Is there a gap in the truncated ν = 1/3 Haldane pseudopotential on a thin cylinder?

Spinless fermions fill an infinite row of Landau orbitals, at any filling, with H = Σ(nᵢnᵢ₊₂ + κqᵢ†qᵢ), qᵢ = cᵢ₊₁cᵢ₊₂ − λcᵢcᵢ₊₃, κ = 4 and λ = 1. Each nᵢnᵢ₊₂ is shared equally by the two four-site terms that contain it. In occupation numbers H = Σhᵢ, where hᵢ acts on 4 consecutive sites as 8P₁ + (1/2)P₂ + (9/2)P₃ + 9P₄, with orthogonal projectors on
P₁: |0110⟩ − |1001⟩
P₂: the span of |0101⟩, |1010⟩
P₃: the span of |0111⟩, |1011⟩, |1101⟩, |1110⟩
P₄: |1111⟩
Bound Δ, the infimum of the positive spectrum over all finite defects and domain walls between zero-energy states.

All bounds are rounded outwards (lower ones down, upper ones up). The percentage width comes from the printed bounds, as does the percentage after “at least”, which is rounded down.

The moves conserve the count N(1). Up to period 3, the repeating pattern on which no term acts is 0.

Upper bounds. H maps a finite defect in such patterns only to other shapes and positions of it, and any positive level among these is at least Δ. A search of hundreds of defects for low levels gave these examples:
- …000 110111 000… and …000 1001111 000… form a closed class, which stays in place. On it H = [[22,−4], [−4,22]]. Here the lowest level is 18.
- …000 11 000… and …000 1001 000… form a closed class, which stays in place. On it H = [[4,−4], [−4,4]]. Here there is 1 zero mode, and the next level is 8.
- …000 101 000… cannot move. On it H = 1.

On 5 sites, h₁+h₂ splits the strings on which it acts into connected classes:
00101 (and 1 more with this spectrum): 1/2
00110 01001 (and 1 more with this spectrum): [[4,−4], [−4,4]], eigenvalues 0, 8
00111 (and 1 more with this spectrum): 9/2
01010 (and 1 more with this spectrum): 1
01011 (and 1 more with this spectrum): 5
01101 10011 (and 1 more with this spectrum): [[17,−8], [−8,8]]/2, characteristic polynomial 2x² − 25x + 36, eigenvalues (25 − √337)/4, (25 + √337)/4
01110 (and 3 more with this spectrum): 9
01111 (and 1 more with this spectrum): 27/2
11111: 18

On 7 sites, h₁+h₂+h₃+h₄ has these lowest classes:
0000101 (and 3 more with this spectrum): 1/2
0001010 (and 2 more with this spectrum): 1
0001101 0010011 (and 1 more with this spectrum): [[17,−8], [−8,8]]/2, characteristic polynomial 2x² − 25x + 36, eigenvalues (25 − √337)/4, (25 + √337)/4
0010101 (and 1 more with this spectrum): 3/2
0010110 0011001 0100101 (and 1 more with this spectrum): [[18,−8,0], [−8,16,−8], [0,−8,9]]/2, characteristic polynomial 2x³ − 43x² + 233x − 216, eigenvalues 1.16, 6.92, 13.4
0011010 0100110 0101001 (and 1 more with this spectrum): [[9,−4,0], [−4,8,−4], [0,−4,5]], characteristic polynomial x³ − 22x² + 125x − 136, eigenvalues 1.42, 7.11, 13.5
0101010 (and 1 more with this spectrum): 2
0101101 0110011 1001011 (and 1 more with this spectrum): [[27,−8,0], [−8,16,−8], [0,−8,18]]/2, characteristic polynomial 2x³ − 61x² + 539x − 1224, eigenvalues 3.49, 10.8, 16.2
0110001 1000110 1001001: [[4,0,−4], [0,4,−4], [−4,−4,8]], eigenvalues 0, 4, 12
0110101 1001101 1010011 (and 1 more with this spectrum): [[19,−8,0], [−8,25,−8], [0,−8,9]]/2, characteristic polynomial 8x³ − 212x² + 1486x − 2483, eigenvalues 2.45, 7.82, 16.2

Lower bounds. Let εₘ be the least nonzero level of m consecutive terms with open ends. Terms more than 3 apart commute, so their products are ≥ 0, and ‖h‖ ≤ 9. Squaring the block and adding its translates, as Knabe did, then gives Δ ≥ (mεₘ − 3² × 9)/(m − 3), which no length below makes positive. More flexibly, a semidefinite program makes Σᵢⱼhᵢhⱼ/(m − |i − j|) − γΣhᵢ/m + Y⊗1 − 1⊗Y ≥ 0 on the block, where Y acts on the excited states of m − 1 terms, within each class of strings that they connect. Over all translates Y cancels and only distant products are missing, so H² ≥ γH and Δ ≥ γ.
m | largest matrix | εₘ ≥ | in the class of | unknowns in Y | γ | seconds
4 | 3 | 1/2 | 0000101 | 58 | fails (≈ −0.13) | 0.1
5 | 6 | 1/2 | 00000101 | 138 | fails (≈ −0.13) | 0.2
6 | 6 | 1/2 | 000000101 | 327 | none | 0.2
7 | 10 | 0.499999 | 0000000101 | 760 | 0.999999 | 4
8 | 10 | 0.499999 | 00000000101 | – | not run | 0.9
9 | 20 | 0.499999 | 000000000101 | – | not run | 1

What mattered at m = 7. Each version of that inequality is limited by a worst block state (uncertified), whose products at distance 0, 1, … add up to about the best γ, in units of its energy. With Y = 0 it has 16, 22, 12, ≈0, 12, 22, 16% of its energy on successive terms (averaged over degenerate states), whereas Y forces equal shares.
version | % of its energy in the leading parts of h | products by distance | γ
Y = 0 | P₁: 69, P₃: 31 | 6.906, −3.678, ≈0, −4.613, ≈0, ≈0, ≈0 | none
no products beyond distance 3 | P₁: 58, P₃: 22, P₂: 20 | 5.722, −2.144, −0.734, −2.849 | none
full | P₂: 100 | 0.500, 0.500, ≈0, ≈0, ≈0, ≈0, ≈0 | 0.999999

So 0.999999 ≤ Δ ≤ 1, a width of under 0.001% of the upper bound. The level ε₉ ≤ 0.500001, with 50, ≈0, ≈0, ≈0, ≈0, ≈0, ≈0, ≈0, 50% of its energy on successive terms (averaged over its degenerate states), lies at least 49% below Δ: the ends put it inside the bulk gap.